Bottom of the lowest band, from local energies, in a rectangular lattice with plane group pg

A particle in the infinite continuum has H = −∇² + V, where

V = 0.8 C₁ + C₂ − 0.5 C₃
C₁ = cos x
C₂ = sin x cos y
C₃ = sin 2y

The coordinates are the phases bᵢ·r of the cell's reciprocal basis, so ∇² = ∂x² + 2∂y², with energies in units of ħ²b₁²/2m. Reciprocal vectors G = (h, j) have integer entries, and |G|² = h² + 2j². Bound the least energy E₀, which is measured from V's mean.

Bounds are rounded outwards (lower ones down, upper ones up). Percentages come from the printed numbers.

Term by term V ≥ −(0.8×1 + 1×1 + 0.5×1) = −2.3, and subdividing the cell proves V ≥ v = −1.62. To improve on E₀ ≥ −1.62, write H = (∇ + ∇S)†·(∇ + ∇S) + ε, with S real and periodic. Here ε = V + ∇²S − |∇S|² is the local energy of exp(−S). The first term is nonnegative and annihilates exp(−S), so min ε ≤ E₀ ≤ max ε (Barta).

Build S from C₁, C₂ and C₃. Each symmetrized wave C below has −∇²C = tC, so its coefficient in ∇Cᵢ·∇Cⱼ is that in CᵢCⱼ times (tᵢ + tⱼ − t)/2.

wave | t | size at most
C₁ | 1 | 1
C₂ | 3 | 1
C₃ | 8 | 1
C₄ = sin x sin y | 3 | 1
C₅ = cos 2x | 4 | 1
C₆ = sin 2x cos y | 6 | 1
C₇ = cos 2y | 8 | 1
C₈ = cos x sin 2y | 9 | 1
C₉ = cos 2x cos 2y | 12 | 1
C₁₀ = sin x sin 3y | 19 | 1
C₁₁ = cos 4y | 32 | 1

C₁² = 1/2 + (1/2) C₅, so |∇C₁|² = 1/2 − (1/2) C₅
C₁C₂ = (1/2) C₆, so ∇C₁·∇C₂ = −(1/2) C₆
C₁C₃ = C₈, so ∇C₁·∇C₃ = 0
C₂² = 1/4 − (1/4) C₅ + (1/4) C₇ − (1/4) C₉, so |∇C₂|² = 3/4 − (1/4) C₅ − (1/4) C₇ + (3/4) C₉
C₂C₃ = (1/2) C₄ + (1/2) C₁₀, so ∇C₂·∇C₃ = 2 C₄ − 2 C₁₀
C₃² = 1/2 − (1/2) C₁₁, so |∇C₃|² = 4 + 4 C₁₁

For S = s₁C₁ + s₂C₂ + s₃C₃, ε has mean −0.5 s₁² − 0.75 s₂² − 4 s₃², and its terms include C₁ times 0.8 − s₁, C₂ times 1 − 3 s₂ and C₃ times −0.5 − 8 s₃.

The coefficients 0.8, 1/3 and −0.0625 would make ∇²S cancel V. Tuned for a term-by-term estimate, S = 0.33 C₁ + 0.33 C₂ − 0.062 C₃ gives
ε = −0.151501 + 0.47 C₁ + 0.01 C₂ − 0.004 C₃ + 0.08184 C₄ + 0.081675 C₅ + 0.1089 C₆ + 0.027225 C₇ − 0.081675 C₉ − 0.08184 C₁₀ − 0.015376 C₁₁.
The waves add up to at most 0.9626 in size, so E₀ ≥ −1.115.

Tuned for the true minimum, S = 0.4 C₁ + 0.24 C₂ − 0.063 C₃ gives
ε = −0.139076 + 0.4 C₁ + 0.28 C₂ + 0.004 C₃ + 0.06048 C₄ + 0.0944 C₅ + 0.096 C₆ + 0.0144 C₇ − 0.0432 C₉ − 0.06048 C₁₀ − 0.015876 C₁₁.
Subdivision proves −0.556 ≤ ε ≤ 0.48 everywhere.

Since min ε is concave in S, it can be maximized numerically, and then proved by subdivision. The listed waves join S in order of their terms' sizes in the last ε above. The shortfall is measured from the upper end of −0.34340 ≤ E₀ ≤ −0.34339, which Ritz's method and a Schur complement give in 414 fully symmetric functions (the ground state is positive, so it has that symmetry).

waves in S | rounded coefficients of C₁, C₂, C₃ | E₀ ≥ | relative shortfall | time
C₁, C₂ and C₃ | 0.40, 0.23, −0.062 | −0.554 | 61% | 43 ms
+ C₅, C₆ | 0.55, 0.25, −0.061 | −0.481 | 40% | 55 ms
+ C₄, C₉, C₁₀ | 0.58, 0.29, −0.061 | −0.401 | 17% | 58 ms
+ C₇, C₈, C₁₁ | 0.59, 0.31, −0.060 | −0.381 | 11% | 88 ms
+ 11 more from the previous row's ε | 0.64, 0.32, −0.060 | −0.362 | 5.4% | 0.2 s
+ 22 more from the previous row's ε | 0.67, 0.33, −0.060 | −0.3504 | 2.0% | 0.5 s

Add one wave to C₁, C₂ and C₃ and optimize again, for six of the eight others. C₄ with a rounded coefficient of 0.027 gives E₀ ≥ −0.493 (removing 29% of the shortfall), C₅ with 0.031 gives −0.483 (34%), C₉ with −0.010 gives −0.528 (12%), C₁₀ with −0.0056 gives −0.491 (30%) and C₁₁ with −0.0021 gives −0.520 (16%). C₆ removes little or nothing.

Second-order perturbation theory gives −0.8²×(1/2)/1 − 1²×(1/4)/3 − 0.5²×(1/2)/8 ≈ −0.4190, which is provably too low, by about 22% of |E₀|.